Anticommuting sets for the transverse-field Ising model on a graph of seven sites and nine bonds

Each site has a spin ½ with Pauli matrices X, Y, Z, and a string is a product of these. Enclose the lowest eigenvalue E₀ of
  (a) H = 3Z₁Z₂ + 2Z₂Z₃ + 2Z₂Z₄ + 2Z₂Z₅ + 2Z₃Z₅ + 3Z₃Z₆ + 2Z₄Z₅ + 3Z₄Z₆ + 2Z₅Z₇ − 4X₁ − 2X₂ − 4X₃ − 4X₄ − 2X₅ − 2X₆ − X₇
  (b) H = Z₁Z₂ + Z₂Z₃ + Z₂Z₄ + Z₂Z₅ + Z₃Z₅ + Z₃Z₆ + Z₄Z₅ + Z₄Z₆ + Z₅Z₇ − 5X₁ − 5X₂ − 5X₃ − 5X₄ − 5X₅ − 5X₆ − 5X₇

Bounds are rounded outwards (lower ones down, upper ones up). Percentages come from the rounded numbers as printed.

(a) Giving each term its own lowest eigenvalue, E₀ ≥ −40. These terms anticommute:
  Z₁Z₂ with X₁, X₂
  Z₂Z₃ with X₂, X₃
  Z₂Z₄ with X₂, X₄
  Z₂Z₅ with X₂, X₅
  Z₃Z₅ with X₃, X₅
  Z₃Z₆ with X₃, X₆
  Z₄Z₅ with X₄, X₅
  Z₄Z₆ with X₄, X₆
  Z₅Z₇ with X₅, X₇
A sum Σ aP of mutually anticommuting strings squares to Σ a², so it is at least −√(Σ a²). Splitting the terms into such groups,
  −4X₁ + 3Z₁Z₂ ≥ −√(16 + 9) = −5
  −2X₂ + 2Z₂Z₃ ≥ −√(4 + 4) = −2√2
  −4X₃ + 2Z₃Z₅ ≥ −√(16 + 4) = −2√5
  −4X₄ + 3Z₄Z₆ ≥ −√(16 + 9) = −5
  −2X₅ + 2Z₄Z₅ ≥ −√(4 + 4) = −2√2
  −2X₆ + 3Z₃Z₆ ≥ −√(4 + 9) = −√13
  −X₇ + 2Z₅Z₇ ≥ −√(1 + 4) = −√5
  2Z₂Z₄ + 2Z₂Z₅ ≥ −4 (term by term)
and E₀ ≥ −14 − 4√2 − 3√5 − √13 ≥ −29.9707.

Putting a = ⟨P⟩ gives Σ⟨P⟩² ≤ 1 on any such set. These inequalities can be added with weights, even where the sets overlap. The weighted sets
  4 × {Z₁Z₂, X₁}
  2 × {Z₂Z₃, X₃}
  2 × {Z₂Z₄, X₂}
  2 × {Z₂Z₅, X₅}
  2 × {Z₃Z₅, X₃}
  2 × {Z₄Z₅, X₄}
  1 × {Z₃Z₆, X₃}
  2 × {Z₃Z₆, X₆}
  3 × {Z₄Z₆, X₄}
  1 × {Z₅Z₇, X₅}
  1 × {Z₅Z₇, X₇}
add up to 4⟨Z₁Z₂⟩² + 2⟨Z₂Z₃⟩² + 2⟨Z₂Z₄⟩² + 2⟨Z₂Z₅⟩² + 2⟨Z₃Z₅⟩² + 3⟨Z₃Z₆⟩² + 2⟨Z₄Z₅⟩² + 3⟨Z₄Z₆⟩² + 2⟨Z₅Z₇⟩² + 4⟨X₁⟩² + 2⟨X₂⟩² + 5⟨X₃⟩² + 5⟨X₄⟩² + 3⟨X₅⟩² + 2⟨X₆⟩² + ⟨X₇⟩² ≤ 22. By Cauchy–Schwarz, with each squared coupling divided by its coefficient in that sum,
  ⟨H⟩² ≤ 22·(9/4 + 4/2 + 4/2 + 4/2 + 4/2 + 9/3 + 4/2 + 9/3 + 4/2 + 16/4 + 4/2 + 16/5 + 16/5 + 4/3 + 4/2 + 1) = 24409/30,
so E₀ ≥ −28.5243.

For an upper bound, take these blocks side by side (unnormalized, with Z = 1 on ↑):
  4|↑↑⟩ + 3|↑↓⟩ + 7|↓↑⟩ + 2|↓↓⟩ on sites 1 and 2, with ⟨X₁⟩ = 34/39, ⟨X₂⟩ = ⟨Z₂⟩ = 2/3, ⟨Z₁Z₂⟩ = −19/39
  2|↑↑⟩ + |↑↓⟩ + 6|↓↑⟩ + |↓↓⟩ on sites 3 and 6, with ⟨X₃⟩ = 13/21, ⟨Z₃⟩ = ⟨Z₃Z₆⟩ = −16/21, ⟨X₆⟩ = 8/21, ⟨Z₆⟩ = 19/21
  |↑⟩ + 3|↓⟩ on site 4, with ⟨X₄⟩ = 3/5, ⟨Z₄⟩ = −4/5
  |↑↑⟩ + 4|↑↓⟩ + |↓↑⟩ + |↓↓⟩ on sites 5 and 7, with ⟨X₅⟩ = ⟨X₇⟩ = 10/19, ⟨Z₅⟩ = 15/19, ⟨Z₅Z₇⟩ = −15/19
A term's mean is the product of its parts' means in the blocks. This gives ⟨H⟩ = 3·(−19/39) + 2·(2/3)·(−16/21) + 2·(2/3)·(−4/5) + 2·(2/3)·(15/19) + 2·(−16/21)·(15/19) + 3·(−16/21) + 2·(−4/5)·(15/19) + 3·(−4/5)·(19/21) + 2·(−15/19) − 4·(34/39) − 2·(2/3) − 4·(13/21) − 4·(3/5) − 2·(10/19) − 2·(8/21) − 10/19 ≤ −23.0312.

Hence −28.5243 ≤ E₀ ≤ −23.0312, a gap of 24% of the trial energy's depth below the spectrum's mean (at 0). Numerically (uncertified) E₀ ≈ −23.7569, so the lower bound has 87% of the slack. In the numerical ground state the sets have Σ⟨P⟩² ≈ 0.99, 0.68, 0.76, 0.49, 0.73, 0.73, 0.90, 0.78, 0.90, 0.85, 0.96. Equality in the bound would need, among other things, ⟨Z₂Z₅⟩ ≈ −0.77, ⟨Z₂Z₃⟩ ≈ −0.77 and ⟨Z₂Z₄⟩ ≈ −0.77, where that state has 0.21, −0.45 and −0.45.

(b) Term by term, E₀ ≥ −44. Grouping the terms,
  −5X₁ + Z₁Z₂ ≥ −√(25 + 1) = −√26
  −5X₂ + Z₂Z₃ ≥ −√(25 + 1) = −√26
  −5X₃ + Z₃Z₅ ≥ −√(25 + 1) = −√26
  −5X₄ + Z₂Z₄ ≥ −√(25 + 1) = −√26
  −5X₅ + Z₂Z₅ ≥ −√(25 + 1) = −√26
  −5X₆ + Z₃Z₆ ≥ −√(25 + 1) = −√26
  −5X₇ + Z₅Z₇ ≥ −√(25 + 1) = −√26
  Z₄Z₅ + Z₄Z₆ ≥ −2 (term by term)
and E₀ ≥ −2 − 7√26 ≥ −37.6932.

The weighted sets
  5 × {Z₁Z₂, X₁}
  4 × {Z₂Z₃, X₂}
  1 × {Z₂Z₄, X₂}
  2 × {Z₂Z₄, X₄}
  4 × {Z₂Z₅, X₅}
  4 × {Z₃Z₅, X₃}
  2 × {Z₄Z₅, X₄}
  1 × {Z₄Z₅, X₅}
  1 × {Z₃Z₆, X₃}
  2 × {Z₃Z₆, X₆}
  1 × {Z₄Z₆, X₄}
  3 × {Z₄Z₆, X₆}
  5 × {Z₅Z₇, X₇}
add up to 5⟨Z₁Z₂⟩² + 4⟨Z₂Z₃⟩² + 3⟨Z₂Z₄⟩² + 4⟨Z₂Z₅⟩² + 4⟨Z₃Z₅⟩² + 3⟨Z₃Z₆⟩² + 3⟨Z₄Z₅⟩² + 4⟨Z₄Z₆⟩² + 5⟨Z₅Z₇⟩² + 5⟨X₁⟩² + 5⟨X₂⟩² + 5⟨X₃⟩² + 5⟨X₄⟩² + 5⟨X₅⟩² + 5⟨X₆⟩² + 5⟨X₇⟩² ≤ 35. By Cauchy–Schwarz,
  ⟨H⟩² ≤ 35·(1/5 + 1/4 + 1/3 + 1/4 + 1/4 + 1/3 + 1/3 + 1/4 + 1/5 + 25/5 + 25/5 + 25/5 + 25/5 + 25/5 + 25/5 + 25/5) = 1309,
so E₀ ≥ −√1309 ≥ −36.1802.

For an upper bound, take the state with X₁ = X₂ = X₃ = X₄ = X₅ = X₆ = X₇ = 1. Only products of the fixed strings have nonzero means, so ⟨Z₁Z₂⟩ = ⟨Z₂Z₃⟩ = ⟨Z₂Z₄⟩ = ⟨Z₂Z₅⟩ = ⟨Z₃Z₅⟩ = ⟨Z₃Z₆⟩ = ⟨Z₄Z₅⟩ = ⟨Z₄Z₆⟩ = ⟨Z₅Z₇⟩ = 0. This gives ⟨H⟩ = −5 − 5 − 5 − 5 − 5 − 5 − 5 = −35.

Hence −36.1802 ≤ E₀ ≤ −35, a gap of 3.4% of the trial energy's depth below the spectrum's mean (at 0). Numerically E₀ ≈ −35.4297, so the lower bound has 64% of the slack. In the ground state the sets have Σ⟨P⟩² ≈ 1.00, 0.97, 0.97, 0.98, 0.97, 0.98, 0.98, 0.97, 0.98, 0.99, 0.98, 0.99, 1.00. Equality in the bound would need, among other things, ⟨Z₂Z₄⟩ ≈ −0.32, ⟨Z₄Z₅⟩ ≈ −0.32 and ⟨Z₃Z₆⟩ ≈ −0.32, where that state has −0.09, −0.09 and −0.11.